A rational local energy for a cosh-type well in three-dimensional hyperbolic space

(a) A particle in three-dimensional hyperbolic space of curvature −1 has H = −∇² + V with V = cosh⁴r − 8 sech²r (ħ²/2m = 1), where r is the distance from a fixed point. E₀ is its lowest energy. Bound E₀ by Barta's inequality, with a polynomial factor in the positive function, and by a trial state.
(b) As in (a), with V = cosh⁴r − 12 sech²r.

Bounds are rounded outwards (lower ones down, upper ones up). Gaps and percentages come from the rounded numbers as printed.

(a) The ground state has no node, so work among radial states. Here ∇²ψ = ψ″ + 2ψ′ coth r, with weight sinh²r. Put y = sech²r ∈ (0, 1], so that y′ = −2y tanh r, tanh²r = 1 − y and V = 1/y² − 8y.

If ψ > 0 and U = Hψ/ψ, the energy of any gψ is ∫ψ²(g′² + Ug²) with the same weight, so E₀ ≥ inf U.

Take ψ = φ = (sech r)^(7/2). Then
  ψ′/φ = −(7/2) tanh r
  ∇²ψ/φ = 21/4 − 63y/4
  U = 1/y² − 21/4 + 31y/4
  y²(U − 21/10) = 1 − 147y²/20 + 31y³/4 = (y − 2/3)²(7/12 + 31y/4) + (12/5)(y − 5/9)² ≥ 0
so E₀ ≥ 21/10 = 2.1.

Take ψ = (1 − y/3)φ with φ = (sech r)^(25/6). Then
  ψ′/φ = (37y/18 − 25/6) tanh r
  ∇²ψ/φ = 325/36 − 1625y/54 + 1591y²/108
  U = (1/y² − 1/(3y) − 325/36 + 1193y/54 − 1303y²/108)/(1 − y/3)
  y²(3 − y)(U − 5/2) = 3 − y − 415y²/12 + 619y³/9 − 1303y⁴/36 = (1 − y)[(1303/36)y(y − 3/5)² + (217/20)(y − 1/2)² + (23/80 − 9y/50)] ≥ 0
so E₀ ≥ 5/2 = 2.5.

Upper bound. The mean energy of any trial state is at least E₀. The state ψ = (sech r)^a has ⟨yⁿ⁺¹⟩/⟨yⁿ⟩ = 2(a + n − 1)/(2a + 2n + 1), and kinetic energy 3a²/(2a + 1). So ⟨H⟩ = 3a²/(2a + 1) + (2a − 1)(2a − 3)/(4(a − 3)(a − 2)) − 16(a − 1)/(2a + 1), which has a minimum near a = 4.80, and a = 5 gives E₀ ≤ 75/11 + 21/8 − 64/11 = 29/8 < 3.63.

A more flexible state does better. Take ψ = (1 − 2y/3)φ with φ = sech⁶r, so that ψ′/φ = (16y/3 − 6) tanh r. Averaging over the normalized φ², ⟨yⁿ⁺¹⟩/⟨yⁿ⟩ = 2(n + 5)/(2n + 13), so ⟨1/y²⟩ = 33/16, ⟨1/y⟩ = 11/8, ⟨y⟩ = 10/13, ⟨y²⟩ = 8/13 and ⟨y³⟩ = 112/221. Then
  norm = ⟨1 − 4y/3 + 4y²/9⟩ = 1 − 40/39 + 32/117 = 29/117
  kinetic = ⟨36 − 100y + 832y²/9 − 256y³/9⟩ = 36 − 1000/13 + 512/9 − 28672/1989 = 1028/663
  potential = ⟨1/y² − 4/(3y) + 4/9 − 8y + 32y²/3 − 32y³/9⟩ = 33/16 − 11/6 + 4/9 − 80/13 + 256/39 − 3584/1989 = −2539/3536
and E₀ ≤ (1028/663 − 2539/3536)/(29/117) = 26493/7888 < 3.36.

So 2.50 ≤ E₀ ≤ 3.36, a gap of 8.3% of the zero-point energy (10.3). Numerically (uncertified) E₀ ≈ 3.268. On the same scale the lower bounds 2.10 and 2.50 miss it by 11% and 7.5%, and the upper bounds 3.63 and 3.36 by 3.5% and 0.89%.

(b) Put y = sech²r ∈ (0, 1], so that y′ = −2y tanh r, tanh²r = 1 − y and V = 1/y² − 12y.

Take ψ = φ = sech⁴r. Then
  ψ′/φ = −4 tanh r
  ∇²ψ/φ = 8 − 20y
  U = 1/y² − 8 + 8y
  y²(U + 1/2) = 1 − 15y²/2 + 8y³ = (y − 5/8)²(5/2 + 8y) + 3/128 ≥ 0
so E₀ ≥ −1/2 = −0.5.

Take ψ = (1 − 3y/10)φ with φ = (sech r)^(9/2). Then
  ψ′/φ = (39y/20 − 9/2) tanh r
  ∇²ψ/φ = 45/4 − 1341y/40 + 117y²/8
  U = (1/y² − 3/(10y) − 45/4 + 861y/40 − 441y²/40)/(1 − 3y/10)
  y²(10 − 3y)(U + 1/14) = 10 − 3y − 1565y²/14 + 6021y³/28 − 441y⁴/4 = (1 − y)[(y − 3/5)²(963/35 + 441y/4) + 83/875 + 229y/700] ≥ 0
so E₀ ≥ −1/14 > −0.072.

Take ψ = (1 − y + 7y²/20)φ with φ = (sech r)^(28/5). It is positive, as 1 − y + 7y²/20 = (1/4)(y − 2)² + y²/10. Then
  ψ′/φ = (−28/5 + 38y/5 − 84y²/25) tanh r
  ∇²ψ/φ = 504/25 − 1988y/25 + 11362y²/125 − 4452y³/125
  U = (1/y² − 1/y − 1981/100 + 1688y/25 − 9862y²/125 + 3927y³/125)/(1 − y + 7y²/20)
  y²(20 − 20y + 7y²)(U − 4/25) = 20 − 20y − 1997y²/5 + 6768y³/5 − 39476y⁴/25 + 15708y⁵/25 = (y − 7/8)²[(15708/25)y(y − 1/2)² + (3721/25)(y − 5/12)² + 221/1440 + 487y/1200] + (1/4)(y − 1/4)² + 849/10240 + 51y/25600 ≥ 0
so E₀ ≥ 4/25 = 0.16.

Upper bound. The state ψ = (sech r)^a has ⟨yⁿ⁺¹⟩/⟨yⁿ⟩ = 2(a + n − 1)/(2a + 2n + 1), and kinetic energy 3a²/(2a + 1). So ⟨H⟩ = 3a²/(2a + 1) + (2a − 1)(2a − 3)/(4(a − 3)(a − 2)) − 24(a − 1)/(2a + 1), which has a minimum near a = 4.97, and a = 5 gives E₀ ≤ 75/11 + 21/8 − 96/11 = 63/88 < 0.716.

A more flexible state does better. Take ψ = (1 − 5y/8)φ with φ = sech⁶r, so that ψ′/φ = (5y − 6) tanh r. Averaging over the normalized φ², ⟨yⁿ⁺¹⟩/⟨yⁿ⟩ = 2(n + 5)/(2n + 13), so ⟨1/y²⟩ = 33/16, ⟨1/y⟩ = 11/8, ⟨y⟩ = 10/13, ⟨y²⟩ = 8/13 and ⟨y³⟩ = 112/221. Then
  norm = ⟨1 − 5y/4 + 25y²/64⟩ = 1 − 25/26 + 25/104 = 29/104
  kinetic = ⟨36 − 96y + 85y² − 25y³⟩ = 36 − 960/13 + 680/13 − 2800/221 = 396/221
  potential = ⟨1/y² − 5/(4y) + 25/64 − 12y + 15y² − 75y³/16⟩ = 33/16 − 55/32 + 25/64 − 120/13 + 120/13 − 525/221 = −23213/14144
and E₀ ≤ (396/221 − 23213/14144)/(29/104) = 2131/3944 < 0.541.

So 0.160 ≤ E₀ ≤ 0.541, a gap of 3.3% of the zero-point energy (11.5). Numerically (uncertified) E₀ ≈ 0.4804. On the same scale the lower bounds −0.500, −0.072 and 0.160 miss it by 8.5%, 4.8% and 2.8%, and the upper bounds 0.716 and 0.541 by 2.0% and 0.53%.